Raising a lower bound with dressed operators: two C–N π bonds and one lone pair of cyanogen with its C2–C3 bond stretched to 3.20 Å

Cyanogen (C₂N₂, SMILES N#CC#N, with its heavy atoms numbered from the left), with its C2–C3 bond stretched from 1.38 to 3.20 Å. It lies along z. Bond lengths in Å: N1–C2 1.15. We keep 6 electrons in 5 atom-centred combinations of RHF/6-31G orbitals, and freeze the other 20. They are 1 = sp(N1), 2 = px(N1), 3 = px(C2), 4 = py(N1), 5 = py(C2).

Let a_p and b_p remove an up and a down electron from orbital p, and E_pq = a_p†a_q + b_p†b_q. Then H = Σ h_pq E_pq + ½ Σ (pq|rs) (E_pq E_rs − δ_qr E_ps) is defined by these rounded integrals, with h_pq = h_qp and (pq|rs) = (qp|rs) = (rs|pq). Any others are set to zero. That can drop small repulsion integrals, apart from their mean field, which we add to h. With that and the rounding, this H is only a model of the active space. Energies are in millihartree.
h11 = −3269, h22 = −3178, h33 = −2349, h44 = −3178, h55 = −2349, h23 = −157, h45 = −157
(11|11) = 732, (11|22) = 661, (11|33) = 318, (11|44) = 661, (11|55) = 318, (22|22) = 760, (22|33) = 373, (22|44) = 682, (22|55) = 363, (33|33) = 640, (33|44) = 363, (33|55) = 573, (44|44) = 760, (44|55) = 373, (55|55) = 640
(12|12) = 105, (13|13) = 6, (14|14) = 105, (15|15) = 6, (23|23) = 5, (24|24) = 39, (35|35) = 34, (45|45) = 5
(11|23) = −18, (11|45) = −18, (22|23) = −13, (22|45) = −11, (33|23) = −5, (33|45) = −5, (44|23) = −11, (44|45) = −13, (55|23) = −5, (55|45) = −5
(12|13) = −10, (14|15) = −10, (23|45) = 3, (24|35) = 5

E₀ is the lowest energy of this finite-basis H for 6 electrons with total spin 0. ⟨H⟩ is linear in the moments γ_pq = ⟨E_pq⟩ and Γ(pq|rs) = ⟨E_pq E_rs⟩ − δ_qr γ_ps, the spin-free one- and two-electron reduced density matrices (RDMs). As H is real, we can take the state to be real, with γ_pq = γ_qp and Γ(pq|rs) = Γ(rs|pq) = Γ(qp|sr). Minimizing ⟨H⟩ over all values of the moments that meet a chosen set of necessary conditions is a semidefinite program, and gives a lower bound (the variational 2-RDM method, or bootstrap).

Our operators are the excitations E_pq, the triplet excitations M_pq = √6 b_p†a_q, the singlet pairs S_pq = b_q a_p + b_p a_q, the triplet pairs T_pq = √6 a_q a_p, the hole pairs S† and T†, and c_p = √2 a_p and c†. The square roots only clear fractions. Averaging a state over all directions of its spin leaves γ and Γ unchanged, so we always do so, for trial states too. Then γ and Γ determine the averages of our operators' products, through ⟨a_p†a_q⟩ = γ_pq/2, ⟨a_p†b_r†b_s a_q⟩ = [2Γ(pq|rs) + Γ(ps|rq)]/6 and ⟨a_p†a_r†a_s a_q⟩ = [Γ(pq|rs) − Γ(ps|rq)]/6, and the same with a and b exchanged.

The N-representability conditions that we impose are:
- Sum rules, two for the number of electrons and one for the total spin: Σ γ_pp = 6, Σ_r Γ(pq|rr) = 5γ_pq and Σ_r Γ(pr|rq) = −γ_pq.
- The square O†O has ⟨O†O⟩ ≥ 0 for every real combination O of the operators in a chosen basis, so that their moment matrix ⟨A†B⟩ is positive semidefinite. It has a block for each type of operator, and the constant 1 counts as type E. Complete blocks give the P (S, T), Q (S†, T†) and G (E, M) conditions.

For a cubic operator O, the three-body terms cancel in the anticommutator {O†, O} = O†O + OO†, which we take as its square. So ⟨{O†, O}⟩ ≥ 0 is one more condition on the same moments (Erdahl). Cubic operators in the basis get blocks of their own, with entries ⟨{A†, B}⟩. The blocks Ec and Ma hold the products E_pq c_r (spin 1/2) and M_pq a_r (spin 3/2), and if complete they give the T2 condition. Sc and Ta hold S_pq c_r (spin 1/2) and T_pq a_r (spin 3/2), and give T1. Not all are independent, as S_pq c_r + S_qr c_p + S_rp c_q = 0.

This H is small enough to diagonalize, so we do that first. To make a trial state, we take the main kets of the exact lowest state, and optimize and round their amplitudes. This trial state, which we don't normalize, gives an upper bound. In its kets, pq creates the singlet pair a_p†b_q† + a_q†b_p†, and pp creates a_p†b_p†.
ψ = 200|11 23 45⟩ + 153|11 22 45⟩ + 153|11 23 44⟩ + 152|11 22 55⟩ + 152|11 33 44⟩ + 119|11 23 55⟩ + 119|11 33 45⟩ + 82|11 22 44⟩ + 48|11 33 55⟩ + 19|11 24 35⟩ − 17|22 33 44⟩ − 17|22 44 55⟩ − 13|22 33 45⟩ − 13|23 44 55⟩ − 10|11 22 33⟩ − 10|11 44 55⟩ − 5|22 33 55⟩ − 5|33 44 55⟩
Its energy is U ≈ −11064.474, and its correlation energy, counted from the determinant of its most occupied natural orbitals, is 94. The orbitals hold 1.99, 1.07, 0.94, 1.07 and 0.94 electrons, each rounded separately. By the gap we mean U minus the lower bound, and by a gain or loss a rise or fall of the lower bound. We also use E₀ to judge our progress and decide when to stop.

We start with every linear and quadratic operator in the basis. The bound is then −11068.09.

The solver's cost grows with the size of the moment matrix, so here we add dressed operators: fixed combinations of up to 5 terms, each of which takes only one row. To find candidates, we take the matrix that each cubic block would have if it were complete, as 1 − θ times its value at the minimizer plus θ times its value in ψ. We search it for small submatrices with a negative eigenvalue, and round the lowest eigenvectors of the most promising. There are three ways to use each: imposing only its own square, adding it to the basis as one operator, so that it can mix with the others in its block, and adding each of its terms separately. Each way includes the one before. At each step we try each candidate as one operator, and keep the one that gains most. Afterwards we compare the three ways for the winner and a random sample of the others. Choices are made before rounding, and ties or very near ties are broken arbitrarily. Gains, losses and computed bounds follow from the rounded gaps, so a very small gain or loss shows as zero. Moments, matrix entries, weights and other diagnostics are each rounded from unrounded values, so they can disagree in the last digits, or show as zero when small. Numbers are computed in floating point unless they are called proved. Proved bounds are rounded outwards, and the windows between them come from the printed numbers, as do percentages. By the minimizer we mean the optimal moments, taken near their analytic centre if they aren't unique.

The dual solution is a certificate: it writes ⟨H⟩ as the bound plus nonnegative terms, such as weighted squares. A term's slack is its value in ψ, so the slacks add up to the gap and show where the bound, or ψ, falls short. In a tight certificate, an operator's square can therefore have a large weight only if the operator nearly annihilates ψ. A certificate's split into squares isn't unique, so squares that we quote in different places can come from different splits. If a square averages to −v at the minimizer, forcing it up to zero should raise the bound by about kv²/2, where k is its stiffness. A new operator often gains more than that, since it allows other squares too. One extra solve gives the stiffness of every square: 1/k = gᵀ(∇²Φ)⁻¹g, where g is the gradient of that average with respect to the independent moments, and Φ = −μ Σ log det is the interior-point solver's barrier, summed over the blocks and scalar inequalities, at the central path's point with μ = gap/200.

Step 1. The gap is 3.62. We try 11 candidates, and show 5.
Terms with most slack, taking at most one from each block: the square of E33 + E55 + 0.37 E23 − 1.34 + … with weight 197 has 1.6.
The minimizer has Γ(33|33) = 0.301 (0.309 in ψ) and Γ(35|35) = −0.020 (−0.016 in ψ; coefficient 34 in ⟨H⟩, counting every term with this moment). For A = S33c2, B = S55c2, C = S45c3 and D = S11c3,
⟨{A†, A}⟩ = 8 − 4γ22 − 8γ33 + 4Γ(22|33) + 4Γ(33|33) = 0.004
⟨{A†, B}⟩ = 4Γ(35|35) = −0.081, ⟨{B†, B}⟩ = 8 − 4γ22 − 8γ55 + 4Γ(22|55) + 4Γ(55|55) = 1.912
⟨{A†, C}⟩ = −2Γ(24|35) − 2Γ(25|34) = −0.082, ⟨{B†, C}⟩ = 2Γ(23|54) = 2.192, ⟨{C†, C}⟩ = 4 − 2γ33 − 2γ44 − 2γ55 + Γ(33|44) + Γ(33|55) + 2Γ(44|55) + 2Γ(45|54) = 2.52
⟨{A†, D}⟩ = −4Γ(12|13) = −0.21, ⟨{B†, D}⟩ = 0, ⟨{C†, D}⟩ = 4Γ(14|15) = 0.21, ⟨{D†, D}⟩ = 8 − 8γ11 − 4γ33 + 4Γ(11|11) + 4Γ(11|33) = 3.74
So O = A + 0.6B − 0.5C + 0.1D has ⟨{O†, O}⟩ = −0.034, against 0.030 in ψ.
θ | O | ⟨{O†, O}⟩ | in ψ | k | kv²/2 | gain from its square | as one operator | as separate terms
0 | E24c4 + 0.6 E34c5 − 0.4 E25c5 | −0.0049 | 0.0086 | 3000 | 0.04 | 0.07 | 0.07 | 0.07
0 | M34a5 + M53a4 + 0.6 M42a4 + 0.5 M43a5 − 0.1 M53a5 | −0.057 | 0.033 | 92 | 0.15 | 0.12 | 0.12 | 0.15
0.7 | M23a4 + 0.65 M33a5 + 0.35 M32a4 + 0.05 M22a4 | −0.019 | 0.0014 | 1100 | 0.20 | 0.42 | 0.42 | 0.45
0 | S33c2 + 0.7 S55c2 − 0.5 S45c3 − 0.27 S44c2 + 0.08 S11c3 | −0.051 | 0.033 | 140 | 0.18 | 0.12 | 0.12 | 0.16
0 | S33c2 + 0.6 S55c2 − 0.5 S45c3 + 0.1 S11c3 | −0.034 | 0.030 | 250 | 0.14 | 0.10 | 0.10 | 0.10
We keep M23a4 + 0.65 M33a5 + 0.35 M32a4 + 0.05 M22a4. To see why M23a4 and M33a5 go together, note that (M23a4)†|11 22 55⟩ = −(M33a5)†|11 23 45⟩. These kets have amplitudes 152 and 200 in ψ, so they cancel in the adjoint of M23a4 + 0.76 M33a5. Its square averages to 0.039 in ψ, against 1.4 for M23a4 alone.

Step 2. The gap is 3.20. We try 12 candidates, and show 4.
The minimizer has γ45 = 0.919 (0.926 in ψ; coefficient −314 in ⟨H⟩) and Γ(33|44) = 1.118 (1.108 in ψ). For A = M42a3, B = M52a3 and C = M44a5,
⟨{A†, A}⟩ = 3γ44 + Γ(22|33) − 2Γ(22|44) − Γ(23|32) − Γ(24|42) − 2Γ(33|44) − Γ(34|43) = −0.002
⟨{A†, B}⟩ = 3γ45 − 2Γ(22|45) − Γ(24|52) − 2Γ(33|45) − Γ(34|53) = −0.0055, ⟨{B†, B}⟩ = 3γ55 + Γ(22|33) − 2Γ(22|55) − Γ(23|32) − Γ(25|52) − 2Γ(33|55) − Γ(35|53) = 0.003
⟨{A†, C}⟩ = Γ(24|35) − Γ(25|34) = −0.005, ⟨{B†, C}⟩ = 0, ⟨{C†, C}⟩ = 3γ44 − 3Γ(44|44) − Γ(44|55) − 2Γ(45|54) = 0.01
So O = A + 0.6B + 0.3C has ⟨{O†, O}⟩ = −0.010, against 0.0021 in ψ.
θ | O | ⟨{O†, O}⟩ | in ψ | k | kv²/2 | gain from its square | as one operator | as separate terms
0 | M24a5 + 0.5 M34a5 − 0.1 M42a5 − 0.1 M52a4 | −0.011 | 0.0030 | 1400 | 0.08 | 0.05 | 0.05 | 0.06
0 | M24a5 + 0.3 M22a3 | −0.0045 | 0.0039 | 4100 | 0.04 | 0.03 | 0.03 | 0.03
0 | M42a3 + 0.6 M52a3 + 0.3 M44a5 | −0.010 | 0.0021 | 1400 | 0.07 | 0.04 | 0.05 | 0.10
0.7 | S33c2 + 0.7 S22c3 + 0.07 S11c3 − 0.05 S25c4 − 0.05 S34c5 | −0.013 | 0.0033 | 480 | 0.04 | 0.02 | 0.02 | 0.02
We keep M42a3 + 0.6 M52a3 + 0.3 M44a5.

Step 3. The gap is 3.15. We try 11 candidates, and show 6.
Slack in each block or other part of the certificate, leaving out any that rounds to zero: E 2.13, M 0.36, S 0.13, S† 0.35, T† 0.11, Ma 0.07.
The minimizer has γ55 = 0.940 (0.936 in ψ) and γ45 = 0.920 (0.926 in ψ; coefficient −314 in ⟨H⟩). For A = S55c4, B = S44c5 and C = S11c5,
⟨{A†, A}⟩ = 8 − 4γ44 − 8γ55 + 4Γ(44|55) + 4Γ(55|55) = 0.009
⟨{A†, B}⟩ = 4γ45 − 4Γ(44|45) − 4Γ(45|55) = −0.002, ⟨{B†, B}⟩ = 8 − 8γ44 − 4γ55 + 4Γ(44|44) + 4Γ(44|55) = 0.013
⟨{A†, C}⟩ = −4Γ(14|15) = −0.209, ⟨{B†, C}⟩ = 4Γ(14|14) = −0.14, ⟨{C†, C}⟩ = 8 − 8γ11 − 4γ55 + 4Γ(11|11) + 4Γ(11|55) = 3.76
So O = A + 0.6B + 0.1C has ⟨{O†, O}⟩ = −0.010, against 0.010 in ψ.
θ | O | ⟨{O†, O}⟩ | in ψ | k | kv²/2 | gain from its square | as one operator | as separate terms
0 | E24c4 + 0.58 E34c5 − 0.44 E25c5 − 0.06 E25c4 | −0.0012 | 0.0056 | 5400 | <0.01 | 0.01 | 0.01 | 0.01
0 | M24a5 − 0.6 M22a3 − 0.3 M42a5 − 0.3 M52a4 + 0.04 M52a5 | −0.0094 | 0.0042 | 870 | 0.04 | 0.04 | 0.04 | 0.11
0.7 | M24a5 + 0.5 M34a5 + 0.4 M32a3 − 0.1 M42a5 − 0.1 M52a4 | −0.0078 | 0.00065 | 1300 | 0.04 | 0.04 | 0.04 | 0.05
0.7 | M24a5 + 0.6 M34a5 + 0.5 M22a3 + 0.3 M32a3 | −0.0067 | 0.00028 | 2000 | 0.04 | 0.04 | 0.04 | 0.05
0 | S55c4 + 0.6 S44c5 + 0.1 S11c5 | −0.010 | 0.010 | 320 | 0.02 | 0.01 | 0.01 | 0.01
0.7 | S55c4 + 0.8 S44c5 − 0.2 S24c3 − 0.1 S33c5 + 0.08 S11c5 | −0.018 | 0.0033 | 210 | 0.03 | 0.01 | 0.01 | 0.01
We keep M24a5 + 0.6 M34a5 + 0.5 M22a3 + 0.3 M32a3.

Step 4. The gap is 3.11. We try 11 candidates, and show 5.
The minimizer has Γ(22|55) = 1.132 (1.108 in ψ) and Γ(11|23) = 1.841 (1.848 in ψ; coefficient −36 in ⟨H⟩). For A = M11a3, B = M11a2, C = M24a5 and D = M22a3,
⟨{A†, A}⟩ = 3γ11 − 3Γ(11|11) − Γ(11|33) − 2Γ(13|31) = −0.0010
⟨{A†, B}⟩ = −Γ(11|23) − 2Γ(12|31) = 0.0020, ⟨{B†, B}⟩ = 3γ11 − 3Γ(11|11) − Γ(11|22) − 2Γ(12|21) = 0.0005
⟨{A†, C}⟩ = 0, ⟨{B†, C}⟩ = 0, ⟨{C†, C}⟩ = 3γ22 − 2Γ(22|44) − 2Γ(22|55) − Γ(24|42) − Γ(25|52) + Γ(44|55) − Γ(45|54) = 0.002
⟨{A†, D}⟩ = −Γ(11|22) − 2Γ(12|21) = 0.0001, ⟨{B†, D}⟩ = Γ(11|23) + 2Γ(12|31) = −0.0020, ⟨{C†, D}⟩ = Γ(24|35) − Γ(25|34) = −0.007, ⟨{D†, D}⟩ = 3γ22 − 3Γ(22|22) − Γ(22|33) − 2Γ(23|32) = 0.015
So O = A − 0.8B − 0.6C − 0.3D has ⟨{O†, O}⟩ = −0.0054, against 0.0012 in ψ.
θ | O | ⟨{O†, O}⟩ | in ψ | k | kv²/2 | gain from its square | as one operator | as separate terms
0 | E24c5 − 0.6 E25c4 + 0.4 E34c4 − 0.06 E34c5 + 0.03 E43c4 | −0.0053 | 0.0085 | 1200 | 0.02 | 0.01 | 0.01 | 0.01
0 | M11a3 − 0.8 M11a2 − 0.6 M24a5 − 0.3 M22a3 | −0.0054 | 0.0012 | 1300 | 0.02 | 0.01 | 0.01 | 0.02
0.7 | M24a5 + 0.85 M53a4 + 0.55 M42a4 + 0.3 M43a5 − 0.03 M52a4 | −0.011 | 0.0003 | 340 | 0.02 | 0.01 | 0.02 | 0.03
0.7 | M22a3 + 0.23 M52a4 + 0.22 M42a5 + 0.03 M42a4 | −0.0043 | 0.00026 | 5000 | 0.05 | 0.04 | 0.07 | 0.07
0 | S55c4 − 0.1 S22c4 + 0.1 S33c4 + 0.06 S11c5 | −0.0082 | 0.0076 | 500 | 0.02 | 0.01 | 0.01 | 0.01
We keep M22a3 + 0.23 M52a4 + 0.22 M42a5 + 0.03 M42a4.

Step 5. The gap is 3.04. We try 8 candidates, and show 6.
The minimizer has Γ(25|43) = −0.349 (−0.367 in ψ; coefficient 0 in ⟨H⟩) and Γ(33|44) = 1.121 (1.108 in ψ). For A = M44a5, B = M33a5 and C = M32a4,
⟨{A†, A}⟩ = 3γ44 − 3Γ(44|44) − Γ(44|55) − 2Γ(45|54) = 0.0099
⟨{A†, B}⟩ = −Γ(33|44) − 2Γ(34|43) = −0.134, ⟨{B†, B}⟩ = 3γ33 − 3Γ(33|33) − Γ(33|55) − 2Γ(35|53) = 1.99
⟨{A†, C}⟩ = Γ(23|45) + 2Γ(25|43) = −0.037, ⟨{B†, C}⟩ = Γ(23|45) − Γ(25|43) = 1.01, ⟨{C†, C}⟩ = 3γ33 − 2Γ(22|33) + Γ(22|44) − Γ(23|32) − Γ(24|42) − 2Γ(33|44) − Γ(34|43) = 0.76
So O = A + 0.13B − 0.1C has ⟨{O†, O}⟩ = −0.0026, against 0.0013 in ψ.
θ | O | ⟨{O†, O}⟩ | in ψ | k | kv²/2 | gain from its square | as one operator | as separate terms
0 | E24c4 + 0.62 E34c5 − 0.4 E25c5 − 0.06 E24c5 − 0.03 E31c1 | −0.0012 | 0.0064 | 4900 | <0.01 | 0.00 | 0.00 | 0.00
0 | M11a3 − 0.8 M11a2 | −0.0051 | 0 | 2100 | 0.03 | 0.02 | 0.03 | 0.03
0.7 | M24a5 + 0.7 M53a4 − 0.5 M32a3 + 0.4 M42a4 + 0.3 M43a5 | −0.014 | 0.0012 | 510 | 0.05 | 0.06 | 0.08 | 0.13
0 | M44a5 + 0.4 M52a3 − 0.2 M22a5 − 0.2 M32a4 | −0.0064 | 0.0016 | 2400 | 0.05 | 0.03 | 0.06 | 0.19
0 | M44a5 + 0.13 M33a5 − 0.1 M32a4 | −0.0026 | 0.0013 | 7900 | 0.03 | 0.02 | 0.04 | 0.10
0 | S55c4 + 0.13 S11c5 − 0.08 S11c4 | −0.0078 | 0.0062 | 660 | 0.02 | 0.02 | 0.02 | 0.02
We keep M24a5 + 0.7 M53a4 − 0.5 M32a3 + 0.4 M42a4 + 0.3 M43a5. Note that M53a4|11 33 44⟩ = −M42a4|11 23 45⟩. These kets have amplitudes 152 and 200 in ψ, so they cancel in M53a4 + 0.76 M42a4. Its square averages to 0.043 in ψ, against 1.4 for M53a4 alone.

Step 6. The gap is 2.958. We try 9 candidates, and show 6.
The minimizer has Γ(23|54) = 1.100 (1.081 in ψ; coefficient 6 in ⟨H⟩). For A = M42a5, B = M53a5, C = M52a4 and D = M52a5,
⟨{A†, A}⟩ = 3γ44 − 2Γ(22|44) + Γ(22|55) − Γ(24|42) − Γ(25|52) − 2Γ(44|55) − Γ(45|54) = 1.4659
⟨{A†, B}⟩ = −2Γ(23|54) − Γ(24|53) = −1.6995, ⟨{B†, B}⟩ = 3γ55 − Γ(33|55) − 2Γ(35|53) − 3Γ(55|55) = 1.9982
⟨{A†, C}⟩ = −3Γ(45|45) = −0.9273, ⟨{B†, C}⟩ = Γ(23|45) − Γ(25|43) = 1.0086, ⟨{C†, C}⟩ = 3γ55 + Γ(22|44) − 2Γ(22|55) − Γ(24|42) − Γ(25|52) − 2Γ(44|55) − Γ(45|54) = 0.758
⟨{A†, D}⟩ = 3γ45 − 2Γ(22|45) − Γ(24|52) − 3Γ(45|55) = 0.015, ⟨{B†, D}⟩ = −Γ(23|55) − 2Γ(25|53) = 0.011, ⟨{C†, D}⟩ = Γ(22|45) − Γ(24|52) − 3Γ(45|55) = 0.224, ⟨{D†, D}⟩ = 3γ55 − Γ(22|55) − 2Γ(25|52) − 3Γ(55|55) = 1.76
So O = A + 0.7B + 0.3C − 0.05D has ⟨{O†, O}⟩ = −0.0034, against 0.0031 in ψ.
θ | O | ⟨{O†, O}⟩ | in ψ | k | kv²/2 | gain from its square | as one operator | as separate terms
0 | M34a5 − 0.8 M42a5 + 0.79 M43a4 + 0.2 M43a5 + 0.14 M52a5 | −0.011 | 0.013 | 300 | 0.018 | 0.012 | 0.064 | 0.086
0.7 | M42a5 − 0.78 M43a4 − 0.5 M34a5 + 0.2 M52a4 + 0.05 M42a4 | −0.0082 | 0.0012 | 1900 | 0.064 | 0.079 | 0.122 | 0.204
0 | M44a5 − 0.2 M32a4 − 0.16 M22a5 − 0.03 M22a4 | −0.0038 | 0.0015 | 4200 | 0.030 | 0.034 | 0.064 | 0.147
0 | M44a5 − 0.6 M22a5 − 0.4 M33a5 − 0.2 M32a4 − 0.03 M22a4 | −0.0082 | 0.00059 | 960 | 0.032 | 0.035 | 0.049 | 0.184
0 | M42a5 + 0.7 M53a5 + 0.3 M52a4 − 0.05 M52a5 | −0.0034 | 0.0031 | 4200 | 0.024 | 0.034 | 0.076 | 0.089
0 | S55c4 − 0.2 S25c3 + 0.2 S35c2 + 0.13 S11c5 − 0.07 S11c4 | −0.0065 | 0.0032 | 760 | 0.016 | 0.014 | 0.014 | 0.021
We keep M42a5 − 0.78 M43a4 − 0.5 M34a5 + 0.2 M52a4 + 0.05 M42a4. Note that (M42a5)†|11 33 44⟩ = (M43a4)†|11 23 45⟩. These kets have amplitudes 152 and 200 in ψ, so they cancel in the adjoint of M42a5 − 0.76 M43a4. Its square averages to 0.046 in ψ, against 1.4 for M42a5 alone.

Step 7. The gap is 2.836. We try 9 candidates, and show 4.
The minimizer has Γ(44|44) = 0.444 (0.440 in ψ) and Γ(25|43) = −0.347 (−0.367 in ψ; coefficient 0 in ⟨H⟩). For A = M44a5, B = M32a4 and C = M33a5,
⟨{A†, A}⟩ = 3γ44 − 3Γ(44|44) − Γ(44|55) − 2Γ(45|54) = 0.0089
⟨{A†, B}⟩ = Γ(23|45) + 2Γ(25|43) = −0.0323, ⟨{B†, B}⟩ = 3γ33 − 2Γ(22|33) + Γ(22|44) − Γ(23|32) − Γ(24|42) − 2Γ(33|44) − Γ(34|43) = 0.76
⟨{A†, C}⟩ = −Γ(33|44) − 2Γ(34|43) = −0.1202, ⟨{B†, C}⟩ = Γ(23|45) − Γ(25|43) = 1.007, ⟨{C†, C}⟩ = 3γ33 − 3Γ(33|33) − Γ(33|55) − 2Γ(35|53) = 1.99
So O = A − 0.1B + 0.1C has ⟨{O†, O}⟩ = −0.0013, against 0.0016 in ψ.
θ | O | ⟨{O†, O}⟩ | in ψ | k | kv²/2 | gain from its square | as one operator | as separate terms
0 | M32a3 − 0.14 M43a5 − 0.14 M52a5 | −0.0035 | 0.0013 | 1600 | 0.010 | 0.009 | 0.022 | 0.047
0.7 | M32a3 − 0.16 M43a5 − 0.16 M52a5 − 0.03 M43a4 | −0.0047 | 0.00016 | 1500 | 0.017 | 0.017 | 0.029 | 0.115
0 | M44a5 − 0.1 M32a4 + 0.1 M33a5 | −0.0013 | 0.0016 | 8600 | 0.007 | 0.010 | 0.065 | 0.080
0 | S35c2 − 0.65 S25c3 + 0.45 S24c3 + 0.2 S22c4 + 0.2 S22c5 | −0.0037 | 0.0043 | 450 | 0.003 | 0.004 | 0.004 | 0.005
We keep M44a5 − 0.1 M32a4 + 0.1 M33a5.

Step 8. The gap is 2.771. We try 8 candidates, and show 5.
θ | O | ⟨{O†, O}⟩ | in ψ | k | kv²/2 | gain from its square | as one operator | as separate terms
0.7 | M42a3 − 0.78 M32a5 − 0.5 M22a4 − 0.3 M23a5 + 0.03 M32a4 | −0.0054 | 0.00070 | 930 | 0.014 | 0.019 | 0.047 | 0.108
0.7 | M42a3 − 0.69 M32a5 − 0.45 M22a4 − 0.24 M23a5 | −0.0040 | 0.00081 | 1200 | 0.010 | 0.013 | 0.042 | 0.086
0 | M42a3 − 0.7 M32a5 − 0.44 M22a4 − 0.25 M23a5 + 0.04 M32a4 | −0.0045 | 0.00079 | 1000 | 0.010 | 0.014 | 0.057 | 0.108
0 | M42a5 + 0.7 M53a5 + 0.32 M52a4 − 0.13 M43a5 − 0.13 M53a4 | −0.0030 | 0.0027 | 3100 | 0.014 | 0.018 | 0.076 | 0.135
0 | S44c5 + 0.7 S55c4 − 0.2 S33c5 + 0.17 S22c5 + 0.07 S11c4 | −0.0011 | 0.0035 | 610 | <0.001 | 0.001 | 0.001 | 0.001
We keep M42a5 + 0.7 M53a5 + 0.32 M52a4 − 0.13 M43a5 − 0.13 M53a4. Note that (M42a5)†|11 33 44⟩ = −(M53a5)†|11 23 45⟩. These kets have amplitudes 152 and 200 in ψ, so they cancel in the adjoint of M42a5 + 0.76 M53a5. Its square averages to 0.039 in ψ, against 1.4 for M42a5 alone.

Step 9. The gap is 2.695. We try 7 candidates, and show 6.
The minimizer has Γ(24|42) = −0.565 (−0.574 in ψ; coefficient 39 in ⟨H⟩) and Γ(23|54) = 1.093 (1.081 in ψ; coefficient 6 in ⟨H⟩). For A = M42a3, B = M32a5, C = M22a4 and D = M23a5,
⟨{A†, A}⟩ = 3γ44 + Γ(22|33) − 2Γ(22|44) − Γ(23|32) − Γ(24|42) − 2Γ(33|44) − Γ(34|43) = 0.0041
⟨{A†, B}⟩ = −3Γ(34|35) = 0.0082, ⟨{B†, B}⟩ = 3γ33 − 2Γ(22|33) + Γ(22|55) − Γ(23|32) − Γ(25|52) − 2Γ(33|55) − Γ(35|53) = 1.4591
⟨{A†, C}⟩ = −3Γ(24|34) = −0.0017, ⟨{B†, C}⟩ = −2Γ(23|54) − Γ(24|53) = −1.6833, ⟨{C†, C}⟩ = 3γ22 − 3Γ(22|22) − Γ(22|44) − 2Γ(24|42) = 1.993
⟨{A†, D}⟩ = 3Γ(24|25) = 0.0124, ⟨{B†, D}⟩ = −3Γ(23|23) = −0.927, ⟨{C†, D}⟩ = Γ(23|45) − Γ(25|43) = 1.010, ⟨{D†, D}⟩ = 3γ22 − 2Γ(22|33) − 2Γ(22|55) − Γ(23|32) − Γ(25|52) + Γ(33|55) − Γ(35|53) = 0.754
So O = A − 0.6B − 0.4C − 0.2D has ⟨{O†, O}⟩ = −0.0039, against 0.0011 in ψ.
θ | O | ⟨{O†, O}⟩ | in ψ | k | kv²/2 | gain from its square | as one operator | as separate terms
0 | M42a3 − 0.6 M32a5 − 0.4 M22a4 − 0.2 M23a5 | −0.0039 | 0.0011 | 1600 | 0.012 | 0.023 | 0.030 | 0.060
0 | M42a3 − 0.5 M44a5 + 0.3 M32a4 + 0.25 M23a4 − 0.05 M32a5 | −0.0048 | 0.0043 | 1400 | 0.016 | 0.017 | 0.031 | 0.066
0.7 | M42a3 − 0.77 M32a5 − 0.5 M22a4 − 0.29 M23a5 + 0.03 M32a4 | −0.0059 | 0.00086 | 940 | 0.016 | 0.029 | 0.035 | 0.072
0.7 | M11a3 − 0.6 M11a2 | −0.0022 | 0 | 4400 | 0.011 | 0.013 | 0.031 | 0.037
0 | M11a3 − 0.1 M32a3 | −0.00087 | 0.00012 | 24000 | 0.009 | 0.010 | 0.031 | 0.033
0 | S44c5 + 0.6 S55c4 − 0.2 S33c5 + 0.17 S22c5 + 0.07 S11c4 | −0.0018 | 0.0036 | 770 | 0.001 | 0.002 | 0.002 | 0.002
We keep M42a3 − 0.77 M32a5 − 0.5 M22a4 − 0.29 M23a5 + 0.03 M32a4. Note that M32a5|11 22 55⟩ = −M22a4|11 23 45⟩. These kets have amplitudes 152 and 200 in ψ, so they cancel in M32a5 + 0.76 M22a4. Its square averages to 0.043 in ψ, against 1.4 for M32a5 alone.

Step 10. The gap is 2.660. We try 6 candidates, and show 5.
For A = E12c1 and B = E11c2,
⟨{A†, A}⟩ = 2γ11 − Γ(11|11) + Γ(11|22) + 2Γ(12|21) = 1.99136
⟨{A†, B}⟩ = −γ11 − Γ(11|11) = −3.98350, ⟨{B†, B}⟩ = 2γ11 + 2Γ(11|11) = 7.9670
So O = A + 0.5B has ⟨{O†, O}⟩ = −0.00039, against 0 in ψ.
θ | O | ⟨{O†, O}⟩ | in ψ | k | kv²/2 | gain from its square | as one operator | as separate terms
0 | E12c1 + 0.5 E11c2 | −0.00039 | 0 | 42000 | 0.003 | 0.004 | 0.004 | 0.004
0 | M11a3 − 0.1 M32a3 | −0.00058 | 0.00012 | 26000 | 0.004 | 0.004 | 0.031 | 0.032
0 | M11a3 − 0.7 M11a2 − 0.3 M24a5 − 0.2 M22a3 | −0.0023 | 0.00032 | 3200 | 0.008 | 0.010 | 0.044 | 0.063
0.7 | M11a3 − 0.8 M11a2 − 0.4 M22a3 + 0.3 M43a4 + 0.3 M53a5 | −0.0031 | 0.00012 | 1600 | 0.008 | 0.009 | 0.042 | 0.057
0 | M11a3 − 0.9 M11a2 − 0.5 M22a3 − 0.1 M42a5 − 0.1 M52a4 | −0.0035 | 0.00054 | 1400 | 0.009 | 0.012 | 0.027 | 0.065
We keep M11a3 − 0.7 M11a2 − 0.3 M24a5 − 0.2 M22a3.

With 10 dressed operators, the bound is −11067.090 and the gap is 2.616. We stop here to keep the program small. The operators' squares alone would leave a gap of 2.990, and their separate terms (22 operators) would leave 2.533.
For comparison, a greedy search with up to 10 plain operators, which also adds many operators at once and prunes them, picks these, with the gap after each: M22a3, M24a5, M42a5, M52a4 and M53a4 → 3.37; M43a4 → 3.00; M42a4 → 2.907; M32a3, M34a5 and M43a5 → 2.724.

Completing every cubic block would leave a gap of 0.987.

The sum-of-squares certificate for the conditions that we chose, rounded to rational numbers and verified in exact arithmetic, proves E₀ ≥ −11067.090. These are some of its main squares:
weight | operator | slack
196 | E33 + 0.94 E55 + 0.39 E23 − 1.28 + … | 1.44
133 | M22 + 0.96 M44 + 0.94 M55 + 0.94 M33 + … | 0.003
57 | S24† + 0.83 S35† + 0.71 S25† + 0.67 S34† | 0.28
40 | S45† + 0.73 S44† + 0.62 S55† − 0.19 S23† + … | 0.18
31 | S23† + 0.73 S22† + 0.63 S33† + 0.04 S44† + … | 0.12
9.0 | M44 + 0.8 M33 − 0.73 M45 + 0.61 M54 + … | 0.15
The sum M22 + M33 is √6 times the spin-lowering operator of px(N1) and px(C2) together, whose spins largely cancel: its square averages to 0.025 in ψ, against 1.9 for M22 alone.

With the trial state, we have proved −11067.090 ≤ E₀ ≤ −11064.473, a window of 2.617, or 2.8% of ψ's correlation energy. Our earlier diagonalization gave E₀ ≈ −11064.481, so the lower bound is off by 2.609 and the upper by 0.008.